Free energy of the Ising model with couplings of both signs in a field on the kagome lattice with two types of bond

The infinite kagome lattice has sites A, B and C in each cell (x,y). With a bare letter meaning cell 0, the bonds of type 1 are the translates of A–B, A–B(−1,0), A–C, A–C(0,−1) and B–C; those of type 2 are the translates of B–C(1,−1). Each site has a spin + or −, and δᵢⱼ is 1 for equal spins and 0 otherwise, while uᵢ is 1 for + and 0 for −. The Boltzmann weight has a factor (5/3)^δᵢⱼ for each bond of type 1, (1/8)^δᵢⱼ for each bond of type 2 and (4/3)^uᵢ for each site. Up to a shift of the energy's zero, that is H = −ΣJσᵢσⱼ − hΣσᵢ with βJ₁ = 0.255, βJ₂ = −1.040 and βh = 0.144. Z sums these weights on a box of N sites with free boundaries. Bound p = lim (ln Z)/N, which is −βf per site.

Bounds are rounded outwards (lower ones down, upper ones up). Gaps and percentages come from the printed numbers.

Label sublattices by y mod 2, and give the states +, − independent probabilities (7/9, 2/9) on A₀; (2/5, 3/5) on A₁; (15/16, 1/16) on B₀; (1/9, 8/9) on B₁; (12/13, 1/13) on C₀; (1/7, 6/7) on C₁. By Gibbs–Bogoliubov, p is at least any state's entropy plus its mean log weight, here 0.4111 + 1.0522 ln(5/3) + 0.0597 ln(1/8) + 0.5487 ln(4/3), so p ≥ 0.9822.

Order the sites by y, then x, then letter, and write the weight as a product of one factor W per site, which depends on that site and on a few earlier ones, its shield. Summing over the last site turns its W into a number R(shield), and so on backwards, so each site multiplies Z by between min R and max R. Moving a positive factor from some sites in one W to their translates in another leaves p unchanged, and can make R more even. Each site is numbered 0, and its shield 1, 2, … is the first k of its list.
A: B(−1,0), C(0,−1), C(1,−1), C(−1,0), C(2,−1), C(−2,0), C(3,−1), C(−3,0), C(4,−1)
B: A, C(1,−1), C(2,−1), C(−1,0), C(3,−1), C(−2,0), C(4,−1), C(−3,0), C(5,−1)
C: B, A, C(−1,0), C(2,−1), C(1,−1), C(−2,0), C(3,−1), C(−3,0), C(4,−1)

With nothing moved, only the sites that interact with site 0 matter.
A: W = (5/3)^(δ₀₁ + δ₀₂) · (4/3)^u₀, so R(++) = 100/27 + 1 = 127/27, R(+−) = R(−+) = 20/9 + 5/3 = 35/9, R(−−) = 4/3 + 25/9 = 37/9.
B: W = (5/3)^δ₀₁ · (1/8)^δ₀₂ · (4/3)^u₀, so R(++) = 5/18 + 1 = 23/18, R(+−) = 20/9 + 1/8 = 169/72, R(−+) = 1/6 + 5/3 = 11/6, R(−−) = 4/3 + 5/24 = 37/24.
C: W = (5/3)^(δ₀₁ + δ₀₂) · (4/3)^u₀, so R(++) = 100/27 + 1 = 127/27, R(+−) = R(−+) = 20/9 + 5/3 = 35/9, R(−−) = 4/3 + 25/9 = 37/9.
Hence 35/9 × 23/18 × 35/9 ≤ e^(3p) ≤ 127/27 × 169/72 × 127/27, and 0.987 ≤ p ≤ 1.317.

At k = 2, move factors from 1,2 of A to 0,2 of B; 1 of A to 0 of B; 2 of A to 0 of C; 1 of B to 0 of A and 2 of B to 0 of C.
A: W = (5/3)^(δ₀₁ + δ₀₂) · (4/3)^u₀ · (7/8)^δ₁₂ · (10/11)^(u₁ + u₂) · (19/18)^u₀, so R(++) = 2.827 + 0.723 = 3.550, R(+−) = R(−+) = 2.1324 + 1.5152 ≈ 3.648, R(−−) = 1.231 + 2.431 = 3.662.
B: W = (5/3)^δ₀₁ · (1/8)^δ₀₂ · (4/3)^(u₀ + u₂) · (8/7)^δ₀₂ · (11/10)^u₀ · (18/19)^u₁, so R(++) = 176/399 + 24/19 = 680/399, R(+−) = 44/19 + 18/133 = 326/133, R(−+) = 88/315 + 20/9 = 788/315, R(−−) = 22/15 + 5/21 = 179/105.
C: W = (5/3)^(δ₀₁ + δ₀₂) · (11/10)^u₀, so R(++) = 55/18 + 1 = 73/18, R(+−) = R(−+) = 11/6 + 5/3 = 7/2, R(−−) = 11/10 + 25/9 = 349/90.
Hence, rounding outwards, 3.550 × 680/399 × 7/2 ≤ e^(3p) ≤ 3.663 × 788/315 × 73/18, and 1.017 ≤ p ≤ 1.206.

At k = 3, move factors from 1,3 of A to 0,3 of B; 2,3 of A to 3,0 of C; 1,2 of B to 0,3 of A; 2,3 of B to 3,0 of C; 1,2 of C to 0,1 of B; 3 of A to 0 of C and 2 of B to 0 of C.
A: W = (5/3)^(δ₀₁ + δ₀₂) · (4/3)^u₀ · (11/10)^(δ₁₃ + δ₂₃) · (5/8)^δ₀₃ · (12/11)^u₃, so R(+++) = 3.056 + 1.320 = 4.376, R(++−) = 3.704 + 0.625 = 4.329, R(+−+) = R(−++) = 1.667 + 2.000 = 3.667, R(+−−) = R(−+−) = 2.444 + 1.146 = 3.590, R(−−+) = 0.909 + 3.030 = 3.939, R(−−−) = 1.613 + 2.101 = 3.714.
B: W = (5/3)^δ₀₁ · (1/8)^δ₀₂ · (4/3)^u₀ · (10/11)^δ₀₃ · (8/5)^δ₁₂ · (11/12)^δ₂₃ · (9/8)^δ₀₁ · (11/9)^u₂, so R(+++) = 2.302, R(++−) = 2.389, R(+−+) = 2.273 + 0.125 = 2.398, R(+−−) = 2.396, R(−++) = 2.270, R(−+−) = 2.287, R(−−+) = 2.314, R(−−−) = 1.9556 + 0.3125 ≈ 2.268.
C: W = (5/3)^(δ₀₁ + δ₀₂) · (4/3)^u₀ · (10/11)^δ₀₃ · (12/11)^(−u₀ + δ₀₃) · (8/9)^δ₁₂ · (9/11)^u₀, so R(+++) = R(−−−) = 2.449 + 0.889 = 3.338, R(++−) = R(−−+) = 2.469 + 0.882 = 3.351, and otherwise R = 3.320.
Hence, rounding outwards, 3.590 × 2.268 × 3.319 ≤ e^(3p) ≤ 4.376 × 2.398 × 3.351, and 1.098 ≤ p ≤ 1.187.

Next, arbitrary moved factors are optimized for each side separately, the lower one by a local search. The upper bound is then the Markov entropy decomposition, which replaces the entropy per site by that of a site given its shield. Gaps are relative to Δ = p − 0.9161, the gain over uniformly random states, which is 0.204 at the midpoint of the best bounds.
k | shield states | p ≥ | p ≤ | gap/Δ | time
2 | 12 | 1.054 | 1.185 | 64% | 0.08 s
3 | 24 | 1.1172 | 1.1229 | 2.8% | 0.07 s
4 | 48 | 1.1180 | 1.1220 | 2.0% | 0.08 s
5 | 96 | 1.11990 | 1.12017 | 0.13% | 0.09 s
6 | 192 | 1.11995 | 1.12013 | 0.088% | 0.1 s
7 | 384 | 1.1200355 | 1.1200426 | 0.0035% | 0.2 s
8 | 768 | 1.1200367 | 1.1200415 | 0.0024% | 0.7 s
9 | 1,536 | 1.12003898 | 1.12003916 | 8.8×10⁻⁵% | 4 s

Adding C(4,−1) for A, C(5,−1) for B and C(4,−1) for C at k = 9 divides the gap by 27, while adding C(−3,0) for A, C(−3,0) for B and C(−3,0) for C at k = 8 removes 32% of it. The Bethe approximation, 1.1309, lies 5.3% of Δ above the best upper bound. At k = 7, the upper bound is 1.317 with nothing moved, 1.2244 with one-site factors, 1.120611 with pairs, 1.1200586 with triples, 1.1200427 with four-site factors and 1.1200426 with all.

The local distribution that attains the k = 9 upper bound has, uncertified, ⟨δᵢⱼ⟩ = 0.606 on type 1, ⟨δᵢⱼ⟩ = 0.135 on type 2 and ⟨uᵢ⟩ = 0.548, against 0.631, 0.179 and 0.549 in the product state. With the weight (4/3)^(uᵢ) changed to w^(uᵢ), w = 2000/1503 gives p ≤ 1.11894522 and w = 167/125 gives p ≤ 1.12113377. As p is convex in ln w, with slope ⟨uᵢ⟩, chords to p ≥ 1.12003898 prove 0.54742 ≤ ⟨uᵢ⟩ ≤ 0.54795, averaged over sites.